Casimir inequalities for the spin-1 Heisenberg chain of linked squares

Each cell n ∈ ℤ has spins aₙ, bₙ, cₙ and dₙ of length 1 (ħ = 1), and

H = Σₙ [aₙ·bₙ + aₙ·cₙ + bₙ·dₙ + cₙ·dₙ + dₙ·aₙ₊₁].

Bound the ground-state energy per cell, e, in exact rationals by adding angular momenta.

Bounds and percentage ranges are rounded outwards (lower ends down, upper ends up). The gap and percentages come from the printed bounds.

Averaged over n, let x = ⟨aₙ·bₙ + aₙ·cₙ + bₙ·dₙ + cₙ·dₙ⟩/4 and y = ⟨dₙ·aₙ₊₁⟩, so that e = 4x + y. A block here is two groups of spins, with one coupling inside each and one between them. The pairs in a group of total length A add up to [A(A + 1) − Σs(s + 1)]/2, and groups of lengths A ≥ B have a scalar product in [−B(A + 1), AB]. A block's lowest level, averaged over its images under the lattice's symmetries, is a linear inequality on the means, and a linear program combines these.

Single bonds give x ≥ −2 and y ≥ −2, so e ≥ −8 − 2 = −10.

Blocks of three spins:
- a₁·(b₁ + c₁) ≥ −1×(2 + 1), so x ≥ −3/2 (the last optimum had −2).
- d₁·(c₁ + a₂) ≥ −1×(2 + 1), so x + y ≥ −3 (was −4).
Then e = 3x + (x + y) ≥ −9/2 − 3 = −15/2 = −7.5. An optimal point is x = −3/2, y = −3/2.

Blocks of four spins:
- d₁·(b₁ + c₁ + a₂) ≥ −1×(3 + 1), so 2x + y ≥ −4 (was −9/2).
Then e = 2x + (2x + y) ≥ −3 − 4 = −7. An optimal point is x = −3/2, y = −1. Such blocks of five or six gain nothing in x and y alone.

All two-group blocks of up to six among seven consecutive spins (ordered a₁, b₁, c₁, d₁, a₂, …), with 11 unknowns, stay at −7.

From above, take products of blocks in which two groups at full length are coupled to their least total spin. The projection theorem gives the moments, and a bond between blocks has their product. Periods of 1 and 2 cells were searched.
- Single spins, repeated every two cells: point a₁, d₁, b₂, c₂ up and b₁, c₁, a₂, d₂ down. Then x = −1 and y = −1, so e ≤ −5.
- Pairs: nothing lower was found.
- Up to five spins, repeated every cell: couple a₁ + d₁ (spin 2) with b₁ + c₁ (spin 2) to a singlet, so that, for example, ⟨a₁·b₁⟩ = −3/2. Then x = −3/2 and y = 0, so e ≤ −6.

Numerically, locally translation-invariant density matrices on 7 spins certify e ≥ −6.644 (0.3 s for the best cluster tried), and a matrix-product state of bond dimension 32 certifies e ≤ −6.518 (0.8 s). The gap between the rational bounds −7 and −6 is 1.00, about 15% of |e| ≈ 6.518. By the numerical bounds, the rational lower bound's own error is 35 to 49% of that gap.

The matrix-product state has x = −1.389 and y = −0.963 (uncertified). Its excess over −7, which includes its own error, is the sum of each inequality's slack times its multiplier:

inequality | slack | multiplier | product
x ≥ −3/2 | 0.111 | 2 | 0.222
2x + y ≥ −4 | 0.259 | 1 | 0.259

These products, from the rounded means, add up to 0.481.

With coupling J on the y bonds, e = 4x + Jy. The inequalities above give:

J | optimal x, y | e ≥
0 to 2 | −3/2, −1 | −6 − J
2 to 4 | −1, −2 | −4 − 2J